Ground-space overlaps and the gap of a 4-state chain with a matrix-product ground state

On an infinite chain with the states |0⟩, |1⟩, |2⟩, |3⟩, Ω has amplitudes ⋯A(s₁)A(s₂)⋯, where
A(0) = [[1,0], [−2,−1]]
A(1) = [[1,2], [0,1]]
A(2) = [[2,0], [1,0]]
A(3) = [[0,0], [1,2]]
In H = Σhᵢ, each h projects 2 adjacent sites on the kernel of their density matrix in Ω. Bound the bulk gap Δ.

All bounds are rounded outwards (lower ones down, upper ones up). Percentages come from the printed bounds.

The entries of A(s₁)A(s₂) give the 2-site states that occur in Ω:
(1,1): |00⟩ + |01⟩ + 2|02⟩ − 3|10⟩ + |11⟩ + 4|12⟩ + 2|13⟩ + 2|20⟩ + 2|21⟩ + 4|22⟩
(1,2): 2|01⟩ − 2|10⟩ + 4|11⟩ + 4|13⟩ + 4|21⟩
(2,1): −2|01⟩ − 5|02⟩ − |03⟩ − 2|10⟩ + |12⟩ + |13⟩ + |20⟩ + |21⟩ + 2|22⟩ − 3|30⟩ + |31⟩ + 4|32⟩ + 2|33⟩
(2,2): |00⟩ − 5|01⟩ − 2|03⟩ − |10⟩ + |11⟩ + 2|13⟩ + 2|21⟩ − 2|30⟩ + 4|31⟩ + 4|33⟩
They span 4 of 16 dimensions. Products of length 1 span all 2×2 matrices and 2 sites have exactly 4 zero-energy states. So on any longer stretch those differ only by their end indices, and Ω is the infinite chain's only one.

Lower bounds. Let εₘ be the least nonzero level of m consecutive terms with open ends. Terms more than 1 apart commute, so their products are ≥ 0, and ‖h‖ ≤ 1. Squaring the block and adding its translates, as Knabe did, then gives Δ ≥ (mεₘ − 1)/(m − 1). Gosset and Mozgunov's weights j(m + 1 − j) on the terms give (25/21)(ε₄ − 1/5) at m = 4. A semidefinite program also finds a γ for which H² − γH splits into positive m-term pieces and positive distant products, so Δ ≥ γ.
m | largest matrix | εₘ ≥ | Knabe | Gosset–Mozgunov | unknowns in the program | γ | seconds
2 | 64 | 0.7584 | 0.5168 | 0.5168 | 67 | 0.619 | 0.07
3 | 256 | 0.7098 | 0.5647 | 0.569 | 1830 | 0.64296 | 4
4 | 1024 | 0.6858 | 0.581 | 0.578 | – | not run | 1

The transfer map E(X) = ΣA(s)XA(s)ᵀ is [[6,2,2,4], [0,0,0,2], [0,0,0,2], [6,4,4,6]] on X₁₁,X₁₂,X₂₁,X₂₂. From (x + 2)x(x − 2)(x − 12) = 0 its top eigenvalue is λ = 12, with left eigenvector L = [[2,1], [1,2]] and right R = [[14,3], [3,18]]. The next in modulus is 2, so the correlation length is 0.558.

Inner products of n-site ground states are entries of Eⁿ:
E²: [[60,28,28,56], [12,8,8,12], [12,8,8,12], [72,36,36,76]]
E³: [[696,344,344,688], [144,72,72,152], [144,72,72,152], [888,448,448,888]]
E⁴: [[8304,4144,4144,8288], [1776,896,896,1776], [1776,896,896,1776], [10656,5328,5328,10672]]
They fix δ = ‖G_XY G_YZ − G_XYZ‖, where G projects on the zero-energy states of adjacent stretches X, Y, Z. Following Fannes, Nachtergaele and Werner, cover the chain by blocks XY of m terms, s = |X| = |Z| sites apart. Each is at least εₘ(1 − G), and those projectors add up to an operator with gap at least 1 − 2δ. Averaging over the s placements gives Δ ≥ (s/m)εₘ(1 − 2δ):
2+1+2 sites: δ ≤ 0.228, Δ ≥ (2/2)·0.7584·0.544 ≥ 0.412
2+2+2 sites: δ ≤ 0.0361, Δ ≥ (2/3)·0.7098·0.9278 ≥ 0.439
3+2+3 sites: δ ≤ 0.0361, Δ ≥ (3/4)·0.6858·0.9278 ≥ 0.477
Nachtergaele's martingale method instead sorts an excitation by the leftmost site Z at which it leaves the ground space. If YZ has n sites and m terms, X is infinite and δ√n < 1, then Δ ≥ εₘ(1 − δ√n)²/m:
∞+2+1 sites: δ ≤ 0.0362, δ√3 ≤ 0.063, Δ ≥ 0.7584·0.937²/2 ≥ 0.332
∞+3+1 sites: δ ≤ 0.00601, δ√4 ≤ 0.013, Δ ≥ 0.7098·0.987²/3 ≥ 0.230
∞+4+1 sites: δ ≤ 0.00101, δ√5 ≤ 0.003, Δ ≥ 0.6858·0.997²/4 ≥ 0.170

One site has density matrix [[69,−42,−27,−69], [−42,155,56,88], [−27,56,98,40], [−69,88,40,98]]/420. A single mode Σₓe^(ikx)(Oₓ − ⟨O⟩)Ω is orthogonal to Ω, so Δ is at most its energy f/S, where f and S are the Fourier sums over all x of ⟨O₀†HOₓ⟩ and of the connected Cₓ = ⟨O₀†Oₓ⟩. Cₓ and S come from unrounded values. The 9 best distinct bounds from the |s⟩⟨t|, with k the best multiple of π/2 or π/3 for each O:
O | ⟨O⟩ | C₀, C₁, C₂ | f | k | S | Δ ≤
|0⟩⟨0| | 23/140 | 0.137, −0.0200, 0.00244 | 0.201 − 0.0229 cos k | π | 0.184 | 1.22
|1⟩⟨0| | −1/10 | 27/175, 191/8400, 23/9450 | 0.2232 + 0.04210 cos k | 0 | 0.2056 | 1.30
|1⟩⟨1| | 31/84 | 0.233, −13/245, −3/980 | 0.293 − 0.121 cos k | π/2 | 0.239 | 1.23
|1⟩⟨2| | 2/15 | 97/450, 47/1575, −0.00452 | 0.281 + 0.0689 cos k | π/2 | 0.224 | 1.26
|1⟩⟨3| | 22/105 | 0.189, 0.0259, 0.00428 | 0.238 + 0.0506 cos k | 0 | 0.251 | 1.15
|2⟩⟨1| | 2/15 | 0.351, 47/1575, −0.00452 | 0.418 + 0.107 cos k | π | 0.281 | 1.11
|2⟩⟨2| | 7/30 | 161/900, 7/300, 7/1800 | 0.1963 + 0.01409 cos k | 0 | 0.2349 | 0.896
|3⟩⟨1| | 22/105 | 0.325, 0.0259, 0.00428 | 0.499 + 0.0323 cos k | 0 | 0.387 | 1.38
|3⟩⟨3| | 7/30 | 161/900, 7/300, 7/1800 | 0.276 + 0.0377 cos k | 0 | 0.235 | 1.34
Optimizing a plane wave of one tensor that replaces the A's on 1, 2, 3, 4 sites (12, 48, 192, 768 parameters, 4 s) gives Δ ≤ 0.6449, 0.64396, 0.64393, 0.64393 at k = 0.

So 0.64296 ≤ Δ ≤ 0.64393, a width of 0.15% of the upper bound. Overlapping blocks reach 74% of the upper bound, and the martingale method 52%.